Two qubits with XY exchange, and two modes with transverse and longitudinal coupling

With Pauli matrices X, Y, Z and untruncated oscillators a and b, in units of a's quantum,
H = Z₁ + 2Z₂ + 0.25(X₁X₂ + Y₁Y₂) + a†a + 2b†b + 0.5X₂(a + a†) + 0.3(Z₁ − Z₂)(b + b†).
Bound the ground energy E from below, by sums of squares and by constraints on the ground state's moments.

Bounds are rounded outwards (lower ones down, upper ones up). Gaps and percentages come from the printed numbers, unless stated otherwise.

H is real and commutes with Z₁Z₂(−1)^(a†a). A Ritz state with up to 6 quanta gives E ≤ −3.05368310, which is S ≈ 0.0537 below the uncoupled level at −3.000. Dropping the squares A†A with A = 0.5X₂ + a and 2A†A with A = 0.15(Z₁ − Z₂) + b leaves −0.34 + Z₁ + 2Z₂ + 0.25(X₁X₂ + Y₁Y₂) + 0.09Z₁Z₂, so E ≥ −3.2500, a gap of 3.7 S.

Any other squares A†A may be dropped too, if what remains acts on the qubits alone. Letting A combine a, a†, b, b† and qubit operators of the same symmetry gives −3.0564, closing 99% of that gap. Further terms in A, the best pair first, with the runners-up in brackets:
Z₁Z₂a and Z₁Z₂a†: −3.0553, 99% closed (in their place, the pair with Z₂a would reach about −3.0553 and that with iY₂b −3.0556).
iY₂b and iY₂b†: −3.05436, 99.7% closed (in their place, the pair with Z₁X₂b would reach about −3.05436 and that with X₂b −3.05436).
Z₁X₂b and Z₁X₂b†: −3.053727, 99.98% closed (in their place, the pair with X₂b would reach about −3.053727 and that with iZ₁Y₂b −3.054293).

Pruned and rounded, such a certificate is H = R + Σ Qᵢⱼvᵢ†vⱼ, with Q positive semidefinite and given by its lower triangle:
v = (X₂, iY₂, a, a†),
Q = [0.959; −0.921, 0.898; 0.305, −0.194, 0.955; 0.195, −0.194, 0, 0.045].
v = (Z₁, Z₂, b),
Q = [0.046; −0.045, 0.046; 0.3, −0.3, 2].
Expanding reproduces H's terms with oscillators, here up to adjoints:
X₂a: 0.305 + 0.195 = 0.5
Z₁b: 0.3
Z₂b: −0.3
a†a: 0.955 + 0.045 = 1
b†b: 2
iY₂a: 0.194 − 0.194 = 0
What remains is R = −1.994 + Z₁ + 0.158Z₂ + 0.25(X₁X₂ + Y₁Y₂) + 0.09Z₁Z₂, whose lowest eigenvalue gives E ≥ −3.064. This short version closes 95% of the first gap.

Allowing every A that is linear in the oscillators is the same as minimizing ⟨H⟩ over moments of degree 2 with all ⟨A†A⟩ ≥ 0, and gives −3.053703. An eigenstate also has ⟨[H, O]⟩ = 0, which that optimum violates. Of the most violated cases, these four gain most, with shares from unrounded bounds:
[H, X₁Z₂a] = −0.5iX₁Y₂ − 0.5iY₂a − X₁Z₂a + 2iY₁Z₂a − i(X₁Y₂a² + X₁Y₂a†a) + 0.6i(Y₁Z₂ab + Y₁Z₂b†a) has the mean 0.0019. Imposed alone, it closes 6.5% of what is left.
[H, iY₁a] = −0.5iY₁X₂ + 2X₁a − iY₁a − 0.5Z₁X₂a + 0.6(X₁ab + X₁b†a) has the mean −0.0019. Imposed alone, it closes 6.1% of what is left.
[H, X₁a] = −0.5X₁X₂ − X₁a + 2iY₁a − 0.5iZ₁Y₂a + 0.6i(Y₁ab + Y₁b†a) has the mean 0.0018. Imposed alone, it closes 5.9% of what is left.
[H, iY₁Z₂a] = 0.5Y₁Y₂ − 0.5X₂a + 2X₁Z₂a − iY₁Z₂a + Y₁Y₂a² + Y₁Y₂a†a + 0.6(X₁Z₂ab + X₁Z₂b†a) has the mean −0.0018. Imposed alone, it closes 4.2% of what is left.
A ground state has ⟨O†[H, O]⟩ ≥ 0 as well, since O cannot lower its energy. The cases that limit the fourth moments are
O = a²: ⟨X₂a†²a + 2a†²a²⟩ ≤ 0.
O = ab: ⟨0.3(Z₁a†b†a − Z₂a†b†a) + 0.5X₂a†b†b + 3a†b†ab⟩ ≤ 0.
O = b²: ⟨0.6(Z₁b†²b − Z₂b†²b) + 4b†²b²⟩ ≤ 0.

In the table O runs over the products whose commutator fits the degree, and ⟨Oᵢ†[H, Oⱼ]⟩ is a positive matrix.
constraints | moments | lower bound | gap/S | time
degree 2: squares | 65 | −3.053703 | 3.7e-4 | 20 ms
and [H, O] | 65 | −3.0536858 | 5.0e-5 | 30 ms
and O†[H, O] | 65 | −3.0536854 | 4.3e-5 | 60 ms
degree 4: squares alone | 291 | −3.053703 | 3.7e-4 | 0.2 s
and O†[H, O] for O = a², ab, b² | 291 | −3.05368314 | 7.4e-7 | 0.2 s
and [H, O] | 291 | −3.05368312* | 3.7e-7 | 0.4 s
and O†[H, O] | 291 | −3.05368311* | 1.9e-7 | 0.7 s
*Proved, but the solver was too inaccurate to tell whether these constraints give more.
Squares of degree 4 alone gain nothing, as their quartic terms cannot cancel. The solver's residuals are bounded with the ground state's ‖aᵏψ‖ ≤ 0.5ᵏ and ‖bᵏψ‖ ≤ 0.3ᵏ, which follow from taking those powers for O. Maximizing ⟨H⟩ under the last row's constraints gives E ≤ −3.0536830 with no trial state.

With ⟨H⟩ held below the Ritz bound, the sixth row encloses these moments of the equal mixture of ground states:
moment | first row's optimum (uncertified) | proved
⟨Z₁⟩ | −0.999 | [−0.9994, −0.9993]
⟨Z₂⟩ | −0.977 | [−0.9771, −0.9770]
⟨X₁X₂⟩ | −0.007 | [−0.0071, −0.0070]
⟨Y₁Y₂⟩ | −0.001 | [−0.0008, −0.0007]
⟨X₂a⟩ | −0.112 | [−0.1123, −0.1122]
⟨Z₁b⟩ | −0.003 | [−0.0034, −0.0033]
⟨Z₂b⟩ | −0.001 | [−0.0014, −0.0013]
⟨a²⟩ | 0.056 | [0.0561, 0.0562]
⟨a†a⟩ | 0.015 | [0.0149, 0.0150]